Casimir inequalities for a spin-(½, 3/2, ½) Heisenberg strip with three sites, two triangles and two pentagons per cell

Each cell n ∈ ℤ has spins aₙ, bₙ and cₙ of lengths ½, 3/2 and ½ (ħ = 1), and

H = Σₙ [3 (aₙ·bₙ + cₙ·bₙ₊₁) + 2 (aₙ·cₙ + aₙ·bₙ₊₁ + bₙ·cₙ + cₙ·aₙ₊₂)].

Bound the ground-state energy per cell, e, in exact rationals by adding angular momenta.

Bounds and percentage ranges are rounded outwards (lower ends down, upper ends up), but a fraction's decimal after ≈ is rounded to the nearest. The gap and percentages come from the printed bounds.

Averaged over n, let x = ⟨aₙ·bₙ + cₙ·bₙ₊₁⟩/2, y = ⟨aₙ·cₙ⟩, z = ⟨aₙ·bₙ₊₁ + bₙ·cₙ⟩/2 and u = ⟨cₙ·aₙ₊₂⟩, so that e = 6x + 2y + 4z + 2u. A block here is two groups of spins, with one coupling inside each and one between them. The pairs in a group of total length A add up to [A(A + 1) − Σs(s + 1)]/2, and groups of lengths A ≥ B have a scalar product in [−B(A + 1), AB]. A block's lowest level, averaged over its images under the lattice's symmetries, is a linear inequality on the means, and a linear program combines these.

Single bonds give x ≥ −5/4, y ≥ −3/4, z ≥ −5/4 and u ≥ −3/4, so e ≥ −15/2 − 3/2 − 5 − 3/2 = −31/2 = −15.5.

Blocks of three spins:
- With a₁ + c₁ of length 0 or 1, 2 b₁·(a₁ + c₁) + 5 a₁·c₁ is at least 0 − 15/4 = −15/4 or −5 + 5/4 = −15/4, so 2x + 5y + 2z ≥ −15/4 (the last optimum had −35/4).
- c₁·(b₁ + b₂) ≥ −½×(3 + 1), so x + z ≥ −2 (was −5/2).
- c₁·(b₂ + a₃) ≥ −½×(2 + 1), so x + u ≥ −3/2 (was −2).
Then e = (2/5)(2x + 5y + 2z) + (16/5)(x + z) + 2(x + u) ≥ −3/2 − 32/5 − 3 = −109/10 = −10.9. An optimal point is x = −23/20, y = 1/20, z = −17/20, u = −7/20.

Blocks of four spins:
- With a₁ + c₁ of length 0 or 1, (a₁ + c₁)·(b₁ + b₂) + 4 a₁·c₁ is at least 0 − 3 = −3 or −4 + 1 = −3, so x + 2y + z ≥ −3/2 (was −19/10).
Then e = (x + 2y + z) + 3(x + z) + 2(x + u) ≥ −3/2 − 6 − 3 = −21/2 = −10.5. An optimal point is x = −5/4, y = 1/4, z = −3/4, u = −1/4. Such blocks of five or six gain nothing in x, y, z and u alone.

Bring in the uncoupled p = ⟨bₙ·aₙ₊₁ + cₙ·bₙ₊₂⟩/2 and q = ⟨bₙ·bₙ₊₁⟩, which must cancel in the end:
- With b₁ + c₁ + b₂ of length ½, 3/2, 5/2 or 7/2, 5 a₁·(b₁ + c₁ + b₂) + b₁·c₁ + b₁·b₂ + c₁·b₂ is at least −15/4 − 15/4 = −15/2, −25/4 − 9/4 = −17/2, −35/4 + 1/4 = −17/2 or −45/4 + 15/4 = −15/2, so 6x + 5y + 6z + q ≥ −17/2.
- c₁·(b₁ + b₂ + a₃) ≥ −½×(7/2 + 1), so x + z + u ≥ −9/4.
- With b₁ + b₂ of length 0, 1, 2 or 3, 6 c₁·(b₁ + b₂) + b₁·b₂ is at least 0 − 15/4 = −15/4, −6 − 11/4 = −35/4, −9 − 3/4 = −39/4 or −12 + 9/4 = −39/4, so 6x + 6z + q ≥ −39/4.
- With c₁ + a₃ of length 0 or 1, (c₁ + a₃)·(b₂ + b₃) + 4 c₁·a₃ is at least 0 − 3 = −3 or −4 + 1 = −3, so x + 2u + p ≥ −3/2.
- With c₁ + b₂ and a₃ + b₃ of lengths (1, 1), (1, 2), (2, 1) or (2, 2), −2 (c₁ + b₂)·(a₃ + b₃) + c₁·b₂ + 2 a₃·b₃ is at least −2 − 5/4 − 5/2 = −23/4, −4 − 5/4 + 3/2 = −15/4, −4 + 3/4 − 5/2 = −23/4 or −8 + 3/4 + 3/2 = −23/4, so 3x − 2u − 4p − 2q ≥ −23/4.
- With a₂ + b₂ of length 1 or 2, −4 b₁·(a₂ + b₂) + 3 a₂·b₂ is at least −6 − 15/4 = −39/4 or −12 + 9/4 = −39/4, so 3x − 4p − 4q ≥ −39/4.
Then e = (2/5)(6x + 5y + 6z + q) + (8/35)(x + z + u) + (8/35)(6x + 6z + q) + (8/7)(x + 2u + p) + (9/35)(3x − 2u − 4p − 2q) + (1/35)(3x − 4p − 4q) ≥ −17/5 − 18/35 − 78/35 − 12/7 − 207/140 − 39/140 = −673/70 ≈ −9.6143. An optimal point is x = −127/140, y = 1/4, z = −139/140, u = −7/20, p = 3/28, q = 33/20.

All two-group blocks of up to six among nine consecutive spins (ordered a₁, b₁, c₁, a₂, …), with 17 unknowns, give e ≥ −9.5444 from 13 inequalities, a separate certificate that is not printed. The uncoupled p and q were picked with hindsight, by trying subsets of the means in this program's certificate.

From above, take products of blocks in which two groups at full length are coupled to their least total spin. The projection theorem gives the moments, and a bond between blocks has their product. Periods of 1, 2 and 3 cells were searched.
- Single spins, repeated every cell: point a₁, c₁ up and b₁ down. Then x = −3/4, y = 1/4, z = −3/4 and u = 1/4, so e ≤ −13/2 = −6.5.
- Pairs, repeated every cell: couple b₁ with a₁ to total spin 1, pointing up, so that ⟨a₁·b₁⟩ = −5/4, ⟨bᶻ₁⟩ = 5/4 and ⟨aᶻ₁⟩ = −1/4; point c₁ down. Then x = (−5/4 − 5/8)/2 = −15/16, y = 1/8, z = (−5/8 − 5/16)/2 = −15/32 and u = 1/8, so e ≤ −7.
- Up to four spins, repeated every cell: couple b₂ with c₁ + a₂ (spin 1) to total spin ½, pointing up, so that, for example, ⟨c₁·b₂⟩ = −5/4, ⟨bᶻ₂⟩ = 5/6 and ⟨cᶻ₁⟩ = −1/6. Then x = −5/4, y = 1/36, z = −5/36 and u = 1/36, so e ≤ −143/18 ≈ −7.9444.

Numerically, weighted clusters of 10 spins certify e ≥ −9.123 (0.6 s for the best cluster tried), and a matrix-product state of bond dimension 32 certifies e ≤ −9.053 (0.8 s). The gap between the rational bounds −9.5444 (from all two-group blocks) and −143/18 is 1.60, about 18% of |e| ≈ 9.053. By the numerical bounds, the rational lower bound's own error is 26 to 31% of that gap.

The matrix-product state has x = −1.0870, y = 0.2310, z = −0.7939, u = 0.0912, p = −0.4255 and q = 1.7514 (uncertified). Its excess over −673/70 is the sum of each inequality's slack times its multiplier:

inequality | slack | multiplier | product
6x + 5y + 6z + q ≥ −17/2 | 0.1210 | 2/5 | 0.0484
x + z + u ≥ −9/4 | 0.4603 | 8/35 | 0.1052
6x + 6z + q ≥ −39/4 | 0.2160 | 8/35 | 0.0494
x + 2u + p ≥ −3/2 | 0.1699 | 8/7 | 0.1942
3x − 2u − 4p − 2q ≥ −23/4 | 0.5058 | 9/35 | 0.1301
3x − 4p − 4q ≥ −39/4 | 1.1854 | 1/35 | 0.0339

These products, from the rounded means, add up to 0.5612.

With coupling J on the y, z and u bonds, e = 6x + Jy + 2Jz + Ju. Keep to coupled pairs. Other blocks then matter too:
- c₁·(b₁ + a₃) ≥ −½×(2 + 1), so z + u ≥ −3/2.

J | optimal x, y, z, u | e ≥
0 to 3 | −5/4, 1/4, −3/4, −1/4 | −15/2 − (3/2)J
3 to 12 | −3/4, 1/4, −5/4, −1/4 | −9/2 − (5/2)J